Electrons at fillings 1/4, 4/11 and 5/7 of graphene's N = 1 Landau level, with Rytova–Keldysh screening

Spin-polarized electrons on the infinite plane are confined to graphene's N = 1 Landau level, with ν particles per flux quantum. Lengths are in magnetic lengths ℓ, and energies in e²/ℓ. The sheet is polarizable, with screening length 0.3. The pair potential is v(r) = ∫₀^∞ exp(−z) dz/√(r² + 0.09z²), with transform v̂(k) = 2π/(k(1 + 0.3k)). The level's form factor is F = 1 − (1/4)x, with x = k². We bound ε, the least interaction energy per particle less the uniform mean field, in this projected model.

Bounds are rounded outwards: lower ones and their terms down, and upper ones (the trial states' energies) up. Gaps and percentages come from the printed numbers.

The guiding centres Rⱼ have a structure factor s = ⟨|Σⱼ exp(ik·Rⱼ)|²⟩/N ≥ 0, averaged over angles and without the mean density's peak. Write x = k² and [f] = ∫s f exp(−x/2) dx. A particle has on average aₘ = 2ν − 2(−1)ᵐ + [Lₘ] ≥ 0 partners of relative angular momentum m, with Laguerre's Lₘ(x). The statistics make aₘ = 0 for even m. Pairs of holes can't be negative in number either, so aₘ ≥ 8 − 4/ν for odd m. With U = (1 − (1/4)x)² v̂/(4π), ε = ε₀ + [U]/2, where ε₀ = −½∫U exp(−x/2) dx = −0.37257, rounded down. Since s ≥ 0, any W ≤ U has [W] ≤ [U]. A certificate is a W whose moment the constraints bound from below. Interval arithmetic proves each inequality for all x > 0.

Those are the pair constraints. For three-fermion operators O, ⟨O†O + OO†⟩ ≥ 0 gives matrix conditions on the same unknowns. T2 is for a pair with odd m and a hole with angular momentum j about it, up to some m + j. Its diagonal is aₘ/4 + [ψ] ≥ 1, where ψ = 2(i!/(i + l)!) xˡ Lᵢ⁽ˡ⁾(x)² exp(−x/2), i = min(m, j) and l = |m − j|. T1 is for three particles, up to some total angular momentum, and starts with 3a₁ + a₃ ≥ 16 − 16/(3ν).

ν = 1/4. Use T2 for m = 1 and j = 2, with ψ = x(2 − x)² exp(−x/2).
W = 0.1769L₀ + 0.0867L₁ + 0.0273L₂ + 0.0032L₃ + 0.0188ψ = 0.2941 − 0.1509x + 0.0369x²/2 − 0.0032x³/6 + 0.0188ψ ≤ U

x | 0.5 | 1 | 2 | 4 | 7.2 | 11.7 | 15
U | 0.4466 | 0.2163 | 0.0621 | 0 | 0.0661 | 0.2673 | 0.4516
W | 0.2397 | 0.1725 | 0.0618 | −0.0077 | 0.0650 | 0.2596 | 0.4082

So [W] = 0.2474 − 0.5882ν + 0.082a₁ + 0.0032a₃ + 0.0188(a₁/4 + [ψ] − 1), and ε ≥ −0.37257 + 0.05017 = −0.32240.

ν = 4/11. Use T2 for m = 1 and j = 2, with ψ = x(2 − x)² exp(−x/2). The optimum with pair constraints alone violates it, with a₁/4 + [ψ] = 0.971.
W = 0.15729L₀ + 0.0726125L₁ + 0.02437L₂ + 0.0029L₃ + 0.01285ψ = 0.2571725 − 0.1300525x + 0.03307x²/2 − 0.0029x³/6 + 0.01285ψ ≤ U

x | 0.5 | 1 | 2.6 | 4 | 6.8 | 10.3 | 15
U | 0.4466 | 0.2163 | 0.0256 | 0 | 0.0527 | 0.1969 | 0.4516
W | 0.2075 | 0.1510 | 0.0256 | −0.0016 | 0.0526 | 0.1966 | 0.4135

So [W] ≥ 0.04197 + 0.0607a₁ + 0.01285(a₁/4 + [ψ] − 1) + 0.0029(3a₁ + a₃ − 4/3), and ε ≥ −0.37257 + 0.02098 = −0.35159.

ν = 5/7.
W = 0.2006L₀ + 0.0938L₁ + 0.0423L₂ + 0.0118L₃ + 0.0027L₄ + 0.0004L₅ = 0.3516 − 0.2266x + 0.0979x²/2 − 0.0266x³/6 + 0.0047x⁴/24 − 0.0004x⁵/120 ≤ U

x | 0.5 | 1 | 2.2 | 4 | 7.8 | 10 | 15 | 20.1
U | 0.4466 | 0.2163 | 0.0472 | 0 | 0.0879 | 0.1826 | 0.4516 | 0.7705
W | 0.2500 | 0.1697 | 0.0472 | −0.0086 | 0.0870 | 0.1723 | 0.3867 | 0.6006

So [W] ≥ 0.03131 + 0.0938(a₁ − 12/5) + 0.0118(a₃ − 12/5) + 0.0004(a₅ − 12/5), and ε ≥ −0.37257 + 0.01565 = −0.35692.

Upper bounds come from Hartree–Fock states. Uniform occupation gives νε₀, and each density wave adds its direct energy less its exchange. One crystal that converged poorly is left out.

State | ν = 1/4 | ν = 4/11 | ν = 5/7
uniform occupation | −0.0931 | −0.1354 | −0.2661
stripes | −0.2585 (period 4.8) | −0.2878 (period 4.3) | −0.3313 (period 4.6)
triangular Wigner crystal | −0.2947 | −0.3118 | −0.3444 (of holes)
triangular crystal of 2-particle bubbles | −0.2343 | −0.2851 | −0.3251 (of holes)
triangular crystal of 3-particle bubbles | −0.1719 | −0.2494 | –

Optimized lower bounds follow, first from the pair constraints up to a given m, and last with one group of them left out.

Constraints | ν = 1/4 | ν = 4/11 | ν = 5/7 | Time
s ≥ 0 alone | −0.3726 | −0.3726 | −0.3726 | –
m ≤ 1 | −0.3555 | −0.3672 | −0.3675 | 0.04 s
m ≤ 3 | −0.3233 | −0.3551 | −0.3574 | 0.04 s
m ≤ 5 | −0.3197 | −0.3536 | −0.3569 | 0.05 s
m ≤ 7 | −0.3197 | −0.3536 | −0.3567 | 0.06 s
m ≤ 11 | −0.3193 | −0.3524 | −0.3565 | 0.09 s
m ≤ 15 | −0.3190 | −0.3522 | −0.3565 | 0.1 s
m ≤ 19 | −0.3189 | −0.3521 | −0.3564 | 0.2 s
pairs and T1 to 15 | −0.3189 | −0.3510 | −0.3564 | 0.3 s
pairs and T2 to 4 | −0.3189 | −0.3519 | −0.3564 | 0.2 s
pairs and T2 to 10 | −0.3175 | −0.3442 | −0.3543 | 0.5 s
pairs and T1 to 15 and T2 to 16 | −0.3143 | −0.3430 | −0.3533 | 1.3 s
m ≤ 19 without the statistics' zeros | −0.3193 | −0.3546 | −0.3567 | –
m ≤ 19 without aₘ ≥ 0 | −0.3687 | −0.3693 | −0.3564 | –
m ≤ 19 without hole pairs | – | – | −0.3711 | –

With gaps relative to the best trial state's gain over uniform occupation:
At ν = 1/4, −0.3143 ≤ ε ≤ −0.2947 (9.7%); T1 and T2 close 19% of the gap that pairs leave.
At ν = 4/11, −0.3430 ≤ ε ≤ −0.3118 (18%); T1 and T2 close 23% of the gap that pairs leave.
At ν = 5/7, −0.3533 ≤ ε ≤ −0.3444 (11%); T1 and T2 close 26% of the gap that pairs leave.

The first amplitudes at the relaxations' optima are uncertified, and 0 means under 0.0005.

m | 1 | 3 | 5 | 7
pseudopotential Vₘ | 0.456 | 0.289 | 0.223 | 0.189
ν = 1/4: aₘ with pair constraints | 0 | 0 | 0.60 | 5.27
with T1 and T2 | 0 | 0 | 2.34 | 0.96
in the best trial state | 0.06 | 0.54 | 1.42 | 1.78
ν = 4/11: aₘ with pair constraints | 0 | 1.10 | 4.73 | 0.67
with T1 and T2 | 0 | 2.14 | 2.20 | 1.13
in the best trial state | 0.41 | 1.70 | 2.13 | 1.38
ν = 5/7: aₘ with pair constraints | 2.40 | 2.40 | 3.49 | 3.83
with T1 and T2 | 2.40 | 2.62 | 3.41 | 2.88
in the best trial state | 2.45 | 2.76 | 3.12 | 3.10